Energy bounds for the spin-½ transverse-field Ising chain with Thue–Morse bonds

An infinite chain has spins Sₙ of length ½ (ħ = 1). A bond of type A adds −0.25 SˣₙSˣₙ₊₁ to H, and one of type B adds −SˣₙSˣₙ₊₁. Each site adds −0.5 Sᶻₙ. The letters are those of the infinite word that A → AB, B → BA generates. Bound the ground-state energy per site, e.

Bounds are rounded outwards (lower ones down, upper ones up). Gaps come from the printed bounds.

The word begins ABBABAABBAABABBABAABABBA. The letter counts transform by [[1, 1], [1, 1]], with leading eigenvalue 2, so A and B have frequencies 1/2 and 1/2. Counting longer words in the substituted ones gives theirs likewise. Share each term equally among the windows of three spins that hold it. H is the sum of the windows' operators, so e is at least the mean of their lowest levels.

bonds | frequency | operator | lowest level
AA | 1/6 | −0.125 Sˣ₁Sˣ₂ − 0.125 Sˣ₂Sˣ₃ − (1/6) Sᶻ₁ − (1/6) Sᶻ₂ − (1/6) Sᶻ₃ | −0.2559
AB | 1/3 | −0.125 Sˣ₁Sˣ₂ − 0.5 Sˣ₂Sˣ₃ − (1/6) Sᶻ₁ − (1/6) Sᶻ₂ − (1/6) Sᶻ₃ | −0.2951
BA | 1/3 | −0.5 Sˣ₁Sˣ₂ − 0.125 Sˣ₂Sˣ₃ − (1/6) Sᶻ₁ − (1/6) Sᶻ₂ − (1/6) Sᶻ₃ | −0.2951
BB | 1/6 | −0.5 Sˣ₁Sˣ₂ − 0.5 Sˣ₂Sˣ₃ − (1/6) Sᶻ₁ − (1/6) Sᶻ₂ − (1/6) Sᶻ₃ | −0.3395

So e ≥ −0.2960.

On four spins equal shares give −0.2921. Shares may depend on the word, if they still add up along the chain. These optimized and rounded ones do better:

bonds | frequency | operator | lowest level
AAB | 1/6 | −0.05 Sˣ₁Sˣ₂ − 0.1 Sˣ₂Sˣ₃ − 0.05 Sˣ₃Sˣ₄ − 0.25 Sᶻ₂ − 0.05 Sᶻ₃ | −0.1569
ABA | 1/6 | −0.1 Sˣ₁Sˣ₂ − 0.9 Sˣ₂Sˣ₃ − 0.1 Sˣ₃Sˣ₄ − 0.45 Sᶻ₂ − 0.45 Sᶻ₃ | −0.5095
ABB | 1/6 | −0.1 Sˣ₁Sˣ₂ − 0.6 Sˣ₂Sˣ₃ − 0.35 Sˣ₃Sˣ₄ − 0.35 Sᶻ₂ − 0.25 Sᶻ₃ − 0.1 Sᶻ₄ | −0.4124
BAA | 1/6 | −0.05 Sˣ₁Sˣ₂ − 0.1 Sˣ₂Sˣ₃ − 0.05 Sˣ₃Sˣ₄ − 0.05 Sᶻ₂ − 0.25 Sᶻ₃ | −0.1569
BAB | 1/6 | −0.05 Sˣ₁Sˣ₂ − 0.05 Sˣ₂Sˣ₃ − 0.05 Sˣ₃Sˣ₄ − 0.05 Sᶻ₂ − 0.05 Sᶻ₃ | −0.0601
BBA | 1/6 | −0.35 Sˣ₁Sˣ₂ − 0.6 Sˣ₂Sˣ₃ − 0.1 Sˣ₃Sˣ₄ − 0.1 Sᶻ₁ − 0.25 Sᶻ₂ − 0.35 Sᶻ₃ | −0.4124

So e ≥ −0.2847.

From above, cut the chain into blocks in symmetrized ground states, so that cut bonds average to zero. For example, open blocks have ground energies −0.504 for A, −0.559 for B, −1.067 for AAB, −1.068 for ABA, −1.128 for ABB and −1.123 for BAB. Optimized cuts give e ≤ −0.269 for blocks of up to 2 spins, −0.2811 for 4, −0.28186 for 6, −0.28204 for 8, −0.28222 for 10, −0.28231 for 12 and −0.28237 for 14. With up to six, the main blocks are BBABA (31% of the spins), BABBA (19%) and ABBA (10%). After 10 substitutions A and B become blocks of 1024 and 1024 spins that tile the chain with the frequencies of A and B. On them, matrix-product states of bond dimension 16 have energies of at most −289.51 and −289.45, so the mean energy over the mean length gives e ≤ −0.28269.

In the optimized lower bounds below, each window may pass to the next any operator on their common spins, which can beat the shares printed above. A gap is the distance to −0.28269, as a fraction of |e| ≈ 0.28269.

spins | words | equal shares | gap | optimized | gap | time
3 | 4 | −0.2960 | 4.7% | −0.2878 | 1.8% | 0.1 s
4 | 6 | −0.2921 | 3.3% | −0.2838 | 0.39% | 0.2 s
5 | 10 | −0.2899 | 2.6% | −0.28310 | 0.15% | 0.8 s
6 | 12 | −0.2886 | 2.1% | −0.28286 | 0.060% | 6 s

Hence −0.28286 ≤ e ≤ −0.28269. The lower bound comes from the optimized windows of six spins in this table, by a separate certificate that is not printed.